Is the CCSD density matrix that of any state? Ethynylketene (C₄H₂O) with C1–C2 at 1.9 Å, (8e, 8o)

The model geometry is planar Cs, with these bond lengths in Å: C1–O 1.16; C1–C2 1.31; C2–C3 1.41; C3–C4 1.20; C2–H1 1.08; C4–H2 1.05. Angles: O–C1–C2 180°, C2–C3–C4 180°, C3–C4–H2 180°, C3–C2–C1 123°, H1–C2–C1 119°. From there C1–C2 is set to 1.9 Å, the pieces moving rigidly. H is the Coulomb Hamiltonian of 8 electrons in the 8 natural orbitals of a ¹A′ CASSCF/6-31G solution, with 13 inner orbitals (11 a′, 2 a″) kept full. This finite model is defined by its integrals in double precision, and its lower bounds say nothing about the continuum.

Orbitals (Cs labels; main atomic weights):
1 (a′): σ(C1–O); O 2p 59%, C1 2s 32%
2 (a′): σ(C1–C2); C1 2p 39%, C1 2s 28%, C2 2p 18%
3 (a″): π(C1–O); O 2p 73%, C1 2p 25%
4 (a′): in-plane π(C1–O); O 2p 70%, C1 2p 30%
5 (a′): in-plane π*(C1–O); C1 2p 67%, O 2p 28%
6 (a″): π*(C1–O, C1–C2); C1 2p 62%, O 2p 23%
7 (a′): σ*(C1–O, C1–C2); C2 2p 30%, C1 2s 30%, O 2p 10%, non-valence 12%
8 (a′): σ*(C1–O, C1–C2); C1 2p 39%, C2 2p 17%, O 2p 10%, non-valence 15%

The determinant Φ with occupations |22220000⟩ lies at −227.1505 hartree. E is H's lowest singlet eigenvalue, in millihartree (mEh) from there, and −E will be called the correlation energy. Which positivity conditions do the CCSD moments break, and does that take the CCSD energy below E?

Energy bounds are rounded outwards (lower ones down, upper ones up), and the Hartree–Fock, MP2, CCSD and CCSD(T) energies towards E. The bounds' gaps, and the percentages that follow, come from the printed numbers.

⟨H⟩ is linear in the one- and two-electron density matrices (the moments), so its minimum under conditions that every state obeys is a lower bound, here certified in interval arithmetic. The minimizing moments are called the optimum. With annihilators a, occupations n = a†a and their total N, ⟨B†B⟩ ≥ 0 for any linear combination B of monomials aa (D), a†a† (Q) or a†a (G). For aaa (T1) or a†aa (T2), the three-electron terms cancel in ⟨B†B + BB†⟩ ≥ 0. The moments are spin-invariant, and obey the sum rules ⟨X(N − 8)⟩ = ⟨XS_z⟩ = 0 for X = 1 or a†a.

Full CI (924 ¹A′ functions) gives a state Ψ with the leading weights |22220000⟩ 0.923, |22111100⟩ 0.016, |22202000⟩ 0.014, |22020200⟩ 0.010, |12211010⟩ 0.0046, |12120110⟩ 0.0040. Ψ proves E ≤ −163.140 and is numerically exact, so a lower bound's gap to that is its own slack. MP2, CCSD (iterated from the CISD amplitudes) and CCSD(T) are floating-point values for the same H, on the restricted Hartree–Fock solution that Φ relaxes to. Its HOMO–LUMO gap is 0.90 hartree. In mEh from Φ, it lies at −1.325, MP2 at −162.640, CCSD at −158.788 and CCSD(T) at −161.998.

The CCSD moments are symmetrized matrix elements between its left (Λ) and right states. They obey the sum rules and give its energy, but since the two states differ, squares need not be positive. Like the optima, they are uncertified. In this selection, n with no arrow counts both spins, and S is an orbital's spin.
rounded mean of | Ψ | CCSD | DQG+T1+T2 | DQG
n₁ | 1.978 | 1.979 | 1.978 | 1.971
n₂ | 1.969 | 1.971 | 1.969 | 1.964
n₃ | 1.950 | 1.955 | 1.948 | 1.941
n₄ | 1.941 | 1.947 | 1.940 | 1.931
n₅ | 0.061 | 0.055 | 0.063 | 0.070
n₆ | 0.052 | 0.047 | 0.054 | 0.061
n₇ | 0.028 | 0.026 | 0.028 | 0.036
n₈ | 0.020 | 0.020 | 0.021 | 0.026
a†₅↑a†₅↓a₄↓a₄↑ | −0.118 | −0.115 | −0.119 | −0.123
a†₆↑a†₆↓a₃↓a₃↑ | −0.103 | −0.100 | −0.105 | −0.108
a†₇↑a†₇↓a₂↓a₂↑ | −0.061 | −0.059 | −0.061 | −0.084
S₄·S₅ | −0.016 | −0.015 | −0.016 | −0.016
S₃·S₆ | −0.016 | −0.015 | −0.016 | −0.016

An eigenvalue is the least value of a condition's mean square over B with coefficients of norm 1. For the CCSD moments:
condition | eigenvalue | its operator B
D | −0.00023 | 0.70 a₆↓a₅↑ − 0.70 a₆↑a₅↓ + …
Q | −0.00025 | 0.88 a†₄↑a†₄↓ − 0.46 a†₃↑a†₃↓ + 0.10 a†₅↑a†₅↓ + …
G | −0.00022 | 0.51 a†₄↑a₅↑ − 0.51 a†₄↓a₅↓ − 0.49 a†₃↑a₆↑ + 0.49 a†₃↓a₆↓ + …
T1 | above −10⁻⁵ | –
T2 | −0.00021 | 0.47 n₅↑a₄↑ + 0.35 a†₆↑a₅↑a₃↑ + 0.25 n₅↓a₄↑ + 0.25 a†₆↓a₅↓a₃↑ + 0.22 a†₅↓a₅↑a₄↓ + …

CCSD violates D, for example on orbitals 3 [π(C1–O)], 4 [in-plane π(C1–O)], 5 [in-plane π*(C1–O)] and 6 [π*(C1–O, C1–C2)]. Take B₁ = a₄↑a₃↑ and B₂ = a₆↑a₅↑.
rounded mean of | Ψ | CCSD
B₁†B₁ = n₃↑n₄↑ | 0.94937 | 0.95310
B₂†B₂ = n₅↑n₆↑ | 0.00394 | 0.00217
B₁†B₂ = a†₃↑a†₄↑a₆↑a₅↑ | 0.05081 | 0.04681
In the last column the cross term's size exceeds the Cauchy–Schwarz limit √(0.95310×0.00217) = 0.04548. For B = B₁ − 18B₂, ⟨B†B⟩ = 0.95310 + 324×0.00217 − 36×0.04681 = −0.02898, against 0.39677 in Ψ.

CCSD violates Q, for example on orbitals 3 [π(C1–O)], 4 [in-plane π(C1–O)], 5 [in-plane π*(C1–O)] and 6 [π*(C1–O, C1–C2)]. Take B₁ = a†₅↑a†₆↑ and B₂ = a†₃↑a†₄↑.
rounded mean of | Ψ | CCSD
B₁†B₁ = (1−n₅↑)(1−n₆↑) = 1 − n₅↑ − n₆↑ + n₅↑n₆↑ | 0.94709 | 0.95113
B₂†B₂ = (1−n₃↑)(1−n₄↑) = 1 − n₃↑ − n₄↑ + n₃↑n₄↑ | 0.00385 | 0.00218
B₁†B₂ = a₆↑a₅↑a†₃↑a†₄↑ = a†₃↑a†₄↑a₆↑a₅↑ | 0.05081 | 0.04681
In the last column the cross term's size exceeds the Cauchy–Schwarz limit √(0.95113×0.00218) = 0.04554. For B = B₁ − 18B₂, ⟨B†B⟩ = 0.95113 + 324×0.00218 − 36×0.04681 = −0.02771, against 0.36533 in Ψ.

CCSD violates G, for example on orbitals 3 [π(C1–O)], 4 [in-plane π(C1–O)], 5 [in-plane π*(C1–O)] and 6 [π*(C1–O, C1–C2)]. Take B₁ = a†₆↑a₄↓, B₂ = a†₅↑a₃↓ and B₃ = a†₄↑a₆↓.
rounded mean of | Ψ | CCSD
B₁†B₁ = n₄↓(1−n₆↑) = n₄↓ − n₄↓n₆↑ | 0.95150 | 0.95528
B₂†B₂ = n₃↓(1−n₅↑) = n₃↓ − n₃↓n₅↑ | 0.95105 | 0.95492
B₃†B₃ = (1−n₄↑)n₆↓ = n₆↓ − n₄↑n₆↓ | 0.00691 | 0.00514
B₁†B₂ = a†₄↓a₆↑a†₅↑a₃↓ = −a†₄↓a†₅↑a₆↑a₃↓ | 0.00183 | 0.00184
B₁†B₃ = a†₄↓a₆↑a†₄↑a₆↓ = −a†₄↑a†₄↓a₆↓a₆↑ | 0.01187 | 0.01210
B₂†B₃ = a†₃↓a₅↑a†₄↑a₆↓ = a†₃↓a†₄↑a₆↓a₅↑ | 0.07410 | 0.07030
For B = B₁ + 4B₂ − 51B₃, the last column gives ⟨B†B⟩ = 0.95528 + 16×0.95492 + 2601×0.00514 + 8×0.00184 − 102×0.01210 − 408×0.07030 = −0.29874, against 2.71231 in Ψ.

The lower bounds L are:
conditions | L | gap over −E | seconds
DQ | −1096.929 | 572% | 0.4
DQG | −180.498 | 11% | 0.5
DQG+T1 | −169.531 | 3.9% | 1.0
DQG+T1+T2 | −164.111 | 0.60% | 6.7
Each comes with an identity ⟨H⟩ − L = a sum of squares, which holds for any moments that obey the sum rules. Split by condition, the certificates found give, in mEh:
certificate | moments | D | Q | G | T1 | T2 | rounding | ⟨H⟩ − L
DQ | Ψ | 544.630 | 389.159 | – | – | – | 0.000 | 933.789
DQ | CCSD | 538.406 | 399.735 | – | – | – | 0.000 | 938.141
DQG | Ψ | 2.023 | 1.911 | 13.423 | – | – | 0.001 | 17.358
DQG | CCSD | 2.033 | 1.886 | 17.792 | – | – | −0.001 | 21.710
DQG+T1 | Ψ | 0.151 | 0.652 | 3.197 | 2.389 | – | 0.002 | 6.391
DQG+T1 | CCSD | 0.095 | 0.172 | 8.104 | 2.371 | – | 0.001 | 10.743
DQG+T1+T2 | Ψ | 0.004 | 0.008 | 0.392 | 0.005 | 0.561 | 0.001 | 0.971
DQG+T1+T2 | CCSD | 0.025 | 0.006 | 2.287 | 0.016 | 2.989 | 0.000 | 5.323

CCSD is at least 4.352 mEh above E (about 2.7% of −E), although no state has its moments. CCSD(T) is at least 1.142 mEh above E (about 0.70% of −E). MP2 is at least 0.500 mEh above E (about 0.31% of −E).